A one-dimensional cluster A₃B₂ with contact forces

The real line holds three bosons A of mass 9 and two bosons B of mass 1. H = Σpᵢ²/2mᵢ + Σgᵢⱼδ(xᵢ − xⱼ) over ten pairs (ħ = 1), where g(AA) = −1, g(AB) = −1 and g(BB) = −1. Is A₃B₂ stable, and where is the bottom E of its spectrum?

Decimal bounds, including those on the margin of stability, are rounded outwards (lower ones down, upper ones up). Percentages come from the printed bounds.

A pair of reduced mass μ has the cusp exp(−κ|x|), with κ = −μg: κ(AA) = 1 × 9/2 = 9/2, κ(AB) = 1 × 9/10 = 9/10 and κ(BB) = 1 × 1/2 = 1/2. So A₂ is bound at −½ × 9/2 × 1 = −9/4, AB is bound at −½ × 9/10 × 1 = −9/20 and B₂ is bound at −½ × 1/2 × 1 = −1/4.

Hall–Post: the internal kinetic energy is the sum of the pairs' relative ones with weights (mᵢ + mⱼ)/29, and each weight divides that pair's energy. That gives E ≥ −3 × (9/4)/(18/29) − 6 × (9/20)/(10/29) − (1/4)/(2/29) = −2233/100 = −22.3300.

Barta: E is at least the least Hψ/ψ of any positive ψ. The product ψ of the ten cusps cancels every δ, and decays in each gap at the rate a = Σκ of the pairs spanning it. With vᵢ = −∂ᵢ ln ψ/mᵢ, the six orderings up to reflection have
ordering | a | v | Hψ/ψ = −Σ½mv² | probability
AAABB | 54/5, 63/5, 27/5, 16/5 | −6/5, −1/5, 4/5, 11/5, 16/5 | −162/25 − 9/50 − 72/25 − 121/50 − 128/25 = −427/25 | 0.3484
AABAB | 54/5, 63/5, 61/5, 16/5 | −6/5, −1/5, 2/5, 1, 16/5 | −162/25 − 9/50 − 2/25 − 9/2 − 128/25 = −409/25 | 0.1542
AABBA | 54/5, 63/5, 61/5, 54/5 | −6/5, −1/5, 2/5, 7/5, 6/5 | −162/25 − 9/50 − 2/25 − 49/50 − 162/25 = −71/5 | 0.0457
ABAAB | 54/5, 61/5, 61/5, 16/5 | −6/5, −7/5, 0, 1, 16/5 | −162/25 − 49/50 − 9/2 − 128/25 = −427/25 | 0.1593
ABABA | 54/5, 61/5, 61/5, 54/5 | −6/5, −7/5, 0, 7/5, 6/5 | −162/25 − 49/50 − 49/50 − 162/25 = −373/25 | 0.0236
BAAAB | 16/5, 61/5, 61/5, 16/5 | −16/5, −1, 0, 1, 16/5 | −128/25 − 9/2 − 9/2 − 128/25 = −481/25 | 0.2688
The least value, in BAAAB, proves E ≥ −481/25 = −19.2400. The probabilities go as 1/Πa, halved for ABABA and BAAAB with no separate mirror image, and averaging with their unrounded values gives E ≤ −17.3669.

The v need not be a gradient. Squaring ∂ᵢ + mᵢvᵢ proves E ≥ −max Σ½mv² whenever the separation speeds of two neighbours, before and after their exchange, add up to at least −2g: 2 for AA, 2 for AB and 2 for BB. The optimum rounds to this, with v reversed and negated in mirror images.
ordering | v | Σ½mv²
AAABB | −1.2, −0.2, 0.8, 2.26, 3.26 | 17.4076
AABAB | −1.25, −0.25, 0.54, 1.08, 3.1 | 17.5121
AABBA | −1.29, −0.29, 0.4, 1.4, 1.38 | 17.4967
ABAAB | −1.28, −1.18, 0.03, 1.03, 3.02 | 17.4073
ABABA | −1.32, −1.31, 0, 1.31, 1.32 | 17.3977
BAAAB | −2.9, −1, 0, 1, 2.9 | 17.41
In AAABB, for instance, AA has 2 × 1 = 2, AB has 1.46 + 0.54 = 2 with AABAB and BB has 2 × 1 = 2. Hence E ≥ −17.5121.

For an upper bound, let the rate in a gap depend freely on the two groups that it separates: a = 11 for A–A₂B₂, 3.1 for B–A₃B, 12.8 for A₂–AB₂, 12.3 for AB–A₂B and 5.3 for B₂–A₃.
ordering | probability | v | Σ½mv² | contacts Σga
AAABB | 0.3497 | −11/9, −0.2, 5/6, 2.2, 3.1 | 17.25 | −11 − 12.8 − 5.3 − 3.1 = −32.2
AABAB | 0.1507 | −11/9, −0.2, 0.5, 46/45, 3.1 | 16.53 | −11 − 12.8 − 12.3 − 3.1 = −39.2
AABBA | 0.0425 | −11/9, −0.2, 0.5, 1.3, 11/9 | 14.59 | −11 − 12.8 − 12.3 − 11 = −47.1
ABAAB | 0.1568 | −11/9, −1.3, 0, 46/45, 3.1 | 17.07 | −11 − 12.3 − 12.3 − 3.1 = −38.7
ABABA | 0.0221 | −11/9, −1.3, 0, 1.3, 11/9 | 15.13 | −11 − 12.3 − 12.3 − 11 = −46.6
BAAAB | 0.2782 | −3.1, −46/45, 0, 46/45, 3.1 | 19.01 | −3.1 − 12.3 − 12.3 − 3.1 = −30.8
The unrounded entries give E ≤ −17.3887, and sums of 3, 8 and 24 such functions, with identical particles told apart and then symmetrized, give −17.3956, −17.4018 and −17.4028 (4.0 s).

Against E ≤ −17.4028, relative gaps are 28% for Hall–Post, 11% for Barta and 0.14% for the unrounded v, whose bound is −17.4264 (20 ms). Uncertified, the optimum's multipliers (and the trial state) give probability 0.339 (0.342) to AAABB, 0.305 (0.291) to BAAAB and 0.154 (0.156) to ABAAB, the trial state's three likeliest orderings, while ⟨δ⟩ is 6.40 (6.41) for AA, 2.34 (2.33) for AB and 1.61 (1.58) for BB.

The same bound on the fragments gives thresholds of at least −12.4844 for B + A₃B, −37/4 for B₂ + A₃, at least −6.5244 for A + A₂B₂, at least −4.3123 for AB + A₂B and at least −3.7939 for A₂ + AB₂. So A₃B₂ is stable, by at least 4.9184, or about 28% of |E|.